Model of an ion on its carrier and first blue sideband: lowest level of a sector

A doublet (σz = ±1, σ₊ = σ₋† = |↑⟩⟨↓|) couples to an untruncated oscillator a. In units of a's quantum,
H = a†a + 0.1σz + 1.5(σ₊ + σ₋) + 0.6(a†σ₊ + aσ₋).
Enclose the lowest energy E among the states that H connects to |0,↑⟩ (no quanta).

Bounds are rounded outwards (lower ones down, upper ones up). Gaps, misses and percentage errors come from the printed numbers.

aσ₋ annihilates |0,↑⟩, and σ₋ and a†σ₊ alternately generate |0,↑⟩, |0,↓⟩, |1,↑⟩, |1,↓⟩, |2,↑⟩, …. In this chain d(n) = ⟨n|H|n⟩ and β(n) = ⟨n−1|H|n⟩², counting sites from 0.
|j,↑⟩: d(2j) = j + 0.1, β(2j) = 0.36j.
|j,↓⟩: d(2j+1) = j − 0.1, β(2j+1) = 2.25.
Thus d = 0.1, −0.1, 1.1, 0.9, 2.1, 1.9, 3.1, 2.9, … and β = 0, 2.25, 0.36, 2.25, 0.72, 2.25, 1.08, 2.25, ….

For any weight q > 0, a link can lower the energy by at most qψ(n)² + (β/q)ψ(n−1)², by a completed square. So H ≥ diag R, with R(n) = d(n) − q(n) − β(n+1)/q(n+1) and q(0) = 0. The weights q(2j) = j and q(2j+1) = 1.25 give
R(2j) = j + 0.1 − j − 1.8 = −1.7,
R(2j+1) = j − 0.1 − 1.25 − 0.36 = j − 1.71.
So R = −1.7, −1.71, −1.7, −0.71, −1.7, … and E ≥ R(1) = −1.71.

Now keep sites 0 to 5 exact. For the tail, q(2j) = 0.9j and q(2j+1) = 2 give
R(2j) = j + 0.1 − 0.9j − 1.125 = 0.1j − 1.025,
R(2j+1) = j − 0.1 − 2 − 0.4 = j − 2.5.
Beyond site 5, R(n) ≥ R(6) = −0.725 ≥ x = −1.619, so there the pivots of H − x, eliminated inwards by p(n) = d(n) − x − β(n+1)/p(n+1), are at least q(n). From q(6) = 2.7, rounding down:
p(5): 3.519 − 1.08/2.7 → 3.119
p(4): 3.719 − 2.25/3.119 → 2.997
p(3): 2.519 − 0.72/2.997 → 2.278
p(2): 2.719 − 2.25/2.278 → 1.731
p(1): 1.519 − 0.36/1.731 → 1.311
p(0): 1.719 − 2.25/1.311 → 0.002
All are positive, so E ≥ −1.619. The state ψ = (44, −50, 17, −11, 3, −1) has Σψ² = 4856 and Σdψ² = 193.6 − 250 + 317.9 + 108.9 + 18.9 + 1.9 = 391.2, and the links subtract 2(2200√2.25 + 850√0.36 + 187√2.25 + 33√0.72 + 3√2.25) ≥ 8246, so ⟨H⟩ ≤ (391.2 − 8246)/4856 ≤ −1.617.

The coupling lowers the level by S = d(1) − E ≈ 1.52. Each row is a separate certificate, whose pivots keep more digits than the worked ones.
last site kept | lower (pivots) | upper (chain cut there) | gap/S | time
1 | −1.73 | −1.50 | 0.15 | 2 ms
2 | −1.628 | −1.576 | 0.034 | 2 ms
4 | −1.6189 | −1.6166 | 0.0015 | 3 ms
5 | −1.61787 | −1.61769 | 1.2e-4 | 4 ms
7 | −1.6177968 | −1.6177954 | 9.2e-7 | 3 ms
9 | −1.6177963169 | −1.6177963112 | 3.8e-9 | 3 ms

The bound −1.71 misses by 6.1% of S, of which 35% is ⟨R⟩ − R(1) and 65% the dropped squares. Uncertified, ⟨a†a⟩ ≈ 0.0940 and ⟨σz⟩ ≈ −0.086.

Second-order perturbation theory about site 1 gives −0.1 − 2.25/0.2 − 0.36/1.2 ≈ −11.650, which is too low by 660% of S.

With the couplings scaled by λ, new round weights, and the miss and S taken from each row's upper bound:
λ | bound from the least R | E | its miss/S
0.25 | −0.4625 | [−0.3984, −0.3983] | 22%
0.5 | −0.8150 | [−0.7902, −0.7901] | 3.6%
1.5 | −3.160 | [−2.493, −2.492] | 28%
2 | −4.040 | [−3.411, −3.410] | 19%
3 | −6.65 | [−5.39, −5.38] | 24%